Quantum Max Cut on a tree with 14 vertices

On 14 qubits, hᵢⱼ = (1 − SWAPᵢⱼ)/2 projects on a singlet. Bound the top eigenvalue λ of Σ hᵢⱼ over the 13 edges 1–2, 2–3, 3–4, 3–14, 5–6, 6–7, 7–8, 8–9, 9–10, 10–11, 11–12, 11–13, 13–14.

Bounds are rounded outwards (lower ones down, upper ones up). Percentages come from the printed bounds, and the share of λ that the matching achieves is rounded down.

Any state's score bounds λ from below. A maximum cut, {1,3,6,8,10,12,13} | {2,4,5,7,9,11,14}, takes every edge, and scores 13/2 as a product state. Singlets on the matching 1–2, 3–4, 5–6, 7–8, 9–10, 11–12, 13–14 leave 1/4 on the other edges, and score 7 + 6/4 = 8.5.

From above, a star of d edges has Σh ≤ (d+1)/2, so the positive parts of 2⟨h⟩ − 1 form a fractional matching. Its dual, yᵢ + yⱼ ≥ 1 with y = 1 on {1,3,5,7,9,11,13} (0 elsewhere), gives λ ≤ (13 + 7)/2 = 10.

Squares of Hermitian operators are nonnegative, and expand by h² = h and {hᵢⱼ, hᵢₖ} = (hᵢⱼ + hᵢₖ − hⱼₖ)/2.
  (5 − 4h₁,₂ − 2h₂,₃)² = 25 − 20h₁,₂ − 12h₂,₃ − 4h₁,₃, weight 42
  (8 − 2h₂,₃ − 6h₃,₄ − 3h₃,₁₄)² = 64 − 19h₂,₃ − 45h₃,₄ − 27h₃,₁₄ − 6h₂,₄ − 3h₂,₁₄ − 9h₄,₁₄, weight 19
  (4 − 3h₅,₆ − 2h₆,₇)² = 16 − 12h₅,₆ − 9h₆,₇ − 3h₅,₇, weight 72
  (5 − 2h₆,₇ − 4h₇,₈)² = 25 − 12h₆,₇ − 20h₇,₈ − 4h₆,₈, weight 18
  (6 − 5h₇,₈ − 3h₈,₉)² = 36 − 27.5h₇,₈ − 19.5h₈,₉ − 7.5h₇,₉, weight 18
  (4 − 2h₈,₉ − 3h₉,₁₀)² = 16 − 9h₈,₉ − 12h₉,₁₀ − 3h₈,₁₀, weight 57
  (4 − 3h₉,₁₀ − 2h₁₀,₁₁)² = 16 − 12h₉,₁₀ − 9h₁₀,₁₁ − 3h₉,₁₁, weight 14
  (8 − 4h₁₀,₁₁ − 5h₁₁,₁₂ − 3h₁₁,₁₃)² = 64 − 32h₁₀,₁₁ − 37.5h₁₁,₁₂ − 25.5h₁₁,₁₃ − 10h₁₀,₁₂ − 6h₁₀,₁₃ − 7.5h₁₂,₁₃, weight 23
  (4 − 2h₁₁,₁₃ − 3h₁₃,₁₄)² = 16 − 9h₁₁,₁₃ − 12h₁₃,₁₄ − 3h₁₁,₁₄, weight 31
  (6 − 3h₃,₁₄ − 5h₁₃,₁₄)² = 36 − 19.5h₃,₁₄ − 27.5h₁₃,₁₄ − 7.5h₃,₁₃, weight 18
The weighted sum is ≥ 0, with constant 42×25 + 19×64 + 72×16 + 18×25 + 18×36 + 57×16 + 14×16 + 23×64 + 31×16 + 18×36 = 8268. Dropping non-edges, each coefficient of −h should reach 864:
  1–2: 42×20 = 840, short by 24
  2–3: 42×12 + 19×19 = 865
  3–4: 19×45 = 855, short by 9
  3–14: 19×27 + 18×19.5 = 864
  5–6: 72×12 = 864
  6–7: 72×9 + 18×12 = 864
  7–8: 18×20 + 18×27.5 = 855, short by 9
  8–9: 18×19.5 + 57×9 = 864
  9–10: 57×12 + 14×12 = 852, short by 12
  10–11: 14×9 + 23×32 = 862, short by 2
  11–12: 23×37.5 = 862.5, short by 1.5
  11–13: 23×25.5 + 31×9 = 865.5
  13–14: 31×12 + 18×27.5 = 867
Since h ≤ 1, λ ≤ (8268 + 57.5)/864 < 9.6360.

Diagonalization certifies 9.2176 ≤ λ ≤ 9.2177. Measured from the lower end, the stars are 8.5% off and these squares 4.5%. At level k of a hierarchy, a semidefinite program finds the best sum of squares of degree-k polynomials in Paulis or swaps:
  Pauli level 1 (91 moments): λ ≤ 13.0001, 41% off
  swap level 1 (3094 moments, 8 s): λ ≤ 9.2629, 0.49% off
  Pauli level 2 (3094 moments, 11 s): λ ≤ 9.2212, 0.039% off

Uncertified ⟨h⟩ at swap level 1 (in brackets, the top eigenstate): 0.93 (0.94) on 1–2, 0.49 (0.48) on 2–3, 0.86 (0.87) on 3–4, 0.53 (0.51) on 3–14, 0.90 (0.91) on 5–6, 0.55 (0.53) on 6–7, 0.83 (0.84) on 7–8, 0.57 (0.56) on 8–9, 0.84 (0.84) on 9–10, 0.55 (0.51) on 10–11, 0.82 (0.85) on 11–12, 0.53 (0.50) on 11–13, 0.86 (0.87) on 13–14. The relaxation puts 4.006 on the 10 pairs within {1,2,3,4,14}, where a total spin ≥ 1/2 allows (5 − 1)(5 + 3)/8 = 4. That constraint alone gives 9.2623, closing 1% of the gap.

By the printed squares alone, the matching achieves 8.5/9.6360 ≥ 88.2% of λ.